Casimir bounds for Cr₃Ni₂ as a four-armed star

Sites 1, 3 are Ni²⁺ (s = 1); sites 2, 4, 5 are Cr³⁺ (s = 3/2). H = Σ J Sᵢ·Sⱼ over 4 bonds (model values, cm⁻¹):
J = 10 on 1–3
J = 8 on 1–2, 1–4
J = −4 on 1–5
Bound E₀, the lowest of its 576 energies, by splitting H into solvable pieces.

Bounds are rounded outwards (lower ones down, upper ones up). Gaps, the slack and its shares come from the printed numbers.

If H is a sum of pieces, E₀ is at least the sum of their lowest eigenvalues. S(A) sums the spins on the sites A, so S(A)² = Σ s(s+1) + 2Σ Sᵢ·Sⱼ. Two such spins of sizes a and b, coupled to c (written a ⊗ b → c), have S(A)·S(B) = [c(c+1) − a(a+1) − b(b+1)]/2. Images are under (2 4).

Minimizing each bond, E₀ ≥ −2×8×1×(3/2 + 1) − 10×1×(1 + 1) − 4×1×(3/2) = −66. That would need S₁·S(2,3,4) = −2×2.5 − 2 = −7, below its minimum −5.

A star is a site with some of its neighbours. A linear program shares the couplings among stars:
  6 S₁·S(2,3,4) ≥ −6×1×(4 + 1) = −30
  2 S₁·S(2,3) ≥ −2×1×(5/2 + 1) = −7; likewise S₁·S(3,4)
  −4 S₁·S₅ ≥ −4×1×(3/2) = −6
Pairs in several pieces get their full J: 6 + 2 = 8 on 1–2; 6 + 2×2 = 10 on 1–3 (and pairs equivalent by symmetry). So E₀ ≥ −30 − 2×7 − 6 = −50.

Any state's mean energy bounds E₀ from above. A collinear state with 2, 3, 4 down satisfies every bond and gives −2×12 − 10 − 6 = −40. In a coupled state Sᵢ acts as gᵢS(A) (projection theorem), with g = 1 at first. Joining A to B adds the energy K times the product S(A)·S(B), where K = Σ J gᵢgⱼ over the bonds between them:
  Align S(1,5) to 5/2: g = 2/5 for s = 1 and 3/5 for s = 3/2, inner bonds −4×1.5 = −6.
  Align S(2,3,4) to 4: g = 1/4 for s = 1 and 3/8 for s = 3/2.
  S(1,5) with S(2,3,4), 5/2 ⊗ 4 → 3/2: product (3.75 − 8.75 − 20)/2 = −12.5, K = 2×8×(3/8)×(2/5) + 10×(1/4)×(2/5) = 3.4, energy −42.5.
So E₀ ≤ −6 − 42.5 = −48.5, with S = 3/2.

method | certified E₀ | relative gap to −48.5705
4 bonds | ≥ −66.000 | 36%
+ 11 stars | ≥ −50.000 | 2.9%
+ mixtures of S(A)², S(B)², S(A)·S(B) (<0.1 s) | ≥ −50.000 | 2.9%
SDP, ⟨O†O⟩ ≥ 0 for O linear in the spins (7 moments, <0.1 s) | ≥ −74.773 | 54%
SDP, O quadratic (41 moments, <0.1 s) | ≥ −48.5725 | 0.0041%
collinear | ≤ −40.000 | 18%
coupled | ≤ −48.500 | 0.15%
diagonalization (blocks ≤ 24, <0.1 s) | −48.5706 to −48.5705 | 0

Uncertified ⟨Sᵢ·Sⱼ⟩, averaged over images, in the ground state (coupled state in brackets): −1.84 (−1.88) on 1–2, −1.32 (−1.25) on 1–3, 1.50 (1.50) on 1–5. The last split's slack, −48.5705 + 50 = 1.4295, divides among its pieces by how far their means in that state (from unrounded correlations) exceed their minima:
piece | mean | minimum | share with images
2 S₁·S(2,3) | −6.31 | −7 | 97%
6 S₁·S(2,3,4) | −29.957 | −30 | 3%
−4 S₁·S₅ | −5.9905 | −6 | 1%
Rounding makes the shares total 101%.

Diagonalization finds S = 3/2 for the ground state. It puts other total spins, led by 5/2, above −46.555, so at least 2.0155 cm⁻¹ higher.